Weighted Anderson clusters for the spin-(3/2, ½) Heisenberg two-leg ladder

Each cell n ∈ ℤ has spins aₙ and bₙ of lengths 3/2 and ½ (ħ = 1), and

H = Σₙ [aₙ·aₙ₊₁ + bₙ·bₙ₊₁ + 0.25 aₙ·bₙ].

Bound the ground-state energy per cell, e, by sharing each coupling among its copies in a finite cluster, equally and then optimally.

Gaps and percentage ranges come from the printed, rounded bounds, and the ranges are rounded outwards (lower ends down, upper ends up).

If the translates of K add up to H, then e is at least K's lowest level. All bounds are verified and rounded outwards. On the consecutive sites a₁, b₁, a₂, b₂ (written a₁…b₂), equal shares give

K = a₁·a₂ + b₁·b₂ + (1/8) (a₁·b₁ + a₂·b₂).

For total spin 0, with a₁ + b₁ of length 1 or 2, the matrix is [[−57/16, −√15/4], [−√15/4, −57/16]]. The sectors of K begin at −(57 + 4√15)/16 ≈ −4.531 for total spin 0 (2 multiplets), −3.645 for 1 (4), −2.457 for 2 (4), −0.381 for 3 (3) and 2.6875 for 4 (1). So e ≥ −4.531.

On a₁…b₃, equal shares give

K = (1/2) (a₁·a₂ + a₂·a₃ + b₁·b₂ + b₂·b₃) + (1/12) (a₁·b₁ + a₂·b₂ + a₃·b₃).

The lowest sectors of K begin at −2.870 for total spin 0 (8 multiplets), −3.651 for 1 (21), −3.451 for 2 (25) and −2.704 for 3 (20). So e ≥ −3.651.

The lowest multiplet has ⟨a₁·b₁⟩ = −0.79, ⟨a₂·b₂⟩ = −0.44 and ⟨a₃·b₃⟩ = −0.79. To first order, moving part of a positive coupling to a copy with a higher mean raises the level. Optimizing and rounding gives

K = 0.5 a₁·a₂ + 0.5 a₂·a₃ + 0.5 b₁·b₂ + 0.5 b₂·b₃ − 0.05 a₁·b₁ + 0.35 a₂·b₂ − 0.05 a₃·b₃.

The lowest sectors of K begin at −2.858 for total spin 0, −3.5822 for 1, −3.559 for 2 and −3.087 for 3. So e ≥ −3.583. This cluster's −3.578 in the table below uses the shares before rounding.

Matrix-product states of bond dimension χ give e ≤ −3.140 (χ = 2), −3.269 (χ = 4), −3.350 (χ = 8), −3.366 (χ = 16), −3.372 (χ = 32) and −3.373 (χ = 48). For 7 of the 12 clusters tried, picked by their results, the table has the lower bound with equal shares, that level's total spin, and the bound with optimized shares. A gap is the distance to −3.373 as a fraction of |e| ≈ 3.373.

cluster | spins | states | equal shares | total spin | gap | optimized | gap | time
a₁…b₂ | 4 | 64 | −4.531 | 0 | 34% | −4.531 | 34% | 0.02 s
a₁…a₃ | 5 | 256 | −3.791 | 3/2 | 12% | −3.789 | 12% | 0.05 s
a₁…b₃ | 6 | 512 | −3.651 | 1 | 8.2% | −3.578 | 6.1% | 0.04 s
a₁…a₄ | 7 | 2048 | −3.645 | ½ | 8.1% | −3.571 | 5.9% | 0.1 s
a₁…b₄ | 8 | 4096 | −3.667 | 0 | 8.7% | −3.565 | 5.7% | 0.4 s
b₁…b₅ | 9 | 8192 | −3.617 | ½ | 7.2% | −3.542 | 5.0% | 0.6 s
a₁…a₅ | 9 | 16384 | −3.541 | 3/2 | 5.0% | −3.475 | 3.0% | 2 s

So −3.475 ≤ e ≤ −3.373. The lower bound comes from the row a₁…a₅, whose shares are listed below. The cluster b₁…b₅, which cuts a₁·a₂, b₀·b₁, a₁·b₁ on the left and a₅·a₆, b₅·b₆ on the right, leaves an optimized gap of 0.169, which is 1.7 times the 0.102 of a₁…a₅, which cuts a₀·a₁, b₀·b₁ on the left and a₅·a₆, b₄·b₅, a₅·b₅ on the right. On a₁…a₄ optimizing gains 0.074. With the rest kept equal, reweighting aₙ·aₙ₊₁ and bₙ·bₙ₊₁ alone recovers 63% of the unrounded gain; aₙ·bₙ alone, 23% (separate gains need not add up).

On a₁…a₅, the rounded shares below, listed from left to right, prove e ≥ −3.475. At the optimum, some state of the lowest level gives all copies of a term one mean. The means are uncertified.

term | copies' means at equal shares | new shares | common mean at the optimum | trial state
aₙ·aₙ₊₁ | −3.10, −2.73, −2.72, −3.11 | 0.17, 0.35, 0.33, 0.15 | −2.878 | −2.803
bₙ·bₙ₊₁ | −0.58, −0.31, −0.59 | 0.19, 0.5, 0.31 | −0.460 | −0.419
aₙ·bₙ | −0.63, −0.47, −0.49, −0.49 | −0.03, 0.11, 0.14, 0.03 | −0.546 | −0.605

The classical energy is −2.6875, so fluctuations deepen it by 25.5 to 29.4%. Linear spin-wave theory gives −3.3223, above [−3.475, −3.373].

With coupling J on aₙ·bₙ, the cluster a₁…b₃ has these rounded best shares. The upper bounds use χ ≤ 16.

J | equal-share bound | shares of aₙ·aₙ₊₁ | bₙ·bₙ₊₁ | aₙ·bₙ | e ≥ | e ≤
0.125 | −3.571 | 0.5, 0.5 | 0.5, 0.5 | −0.04, 0.205, −0.04 | −3.522 | −3.298
0.375 | −3.740 | 0.5, 0.5 | 0.5, 0.5 | −0.09, 0.555, −0.09 | −3.664 | −3.449
0.5 | −3.836 | 0.5, 0.5 | 0.5, 0.5 | 0, 0.5, 0 | −3.769 | −3.544
0.75 | −4.049 | 0.5, 0.5 | 0.5, 0.5 | 0, 0.75, 0 | −3.981 | −3.757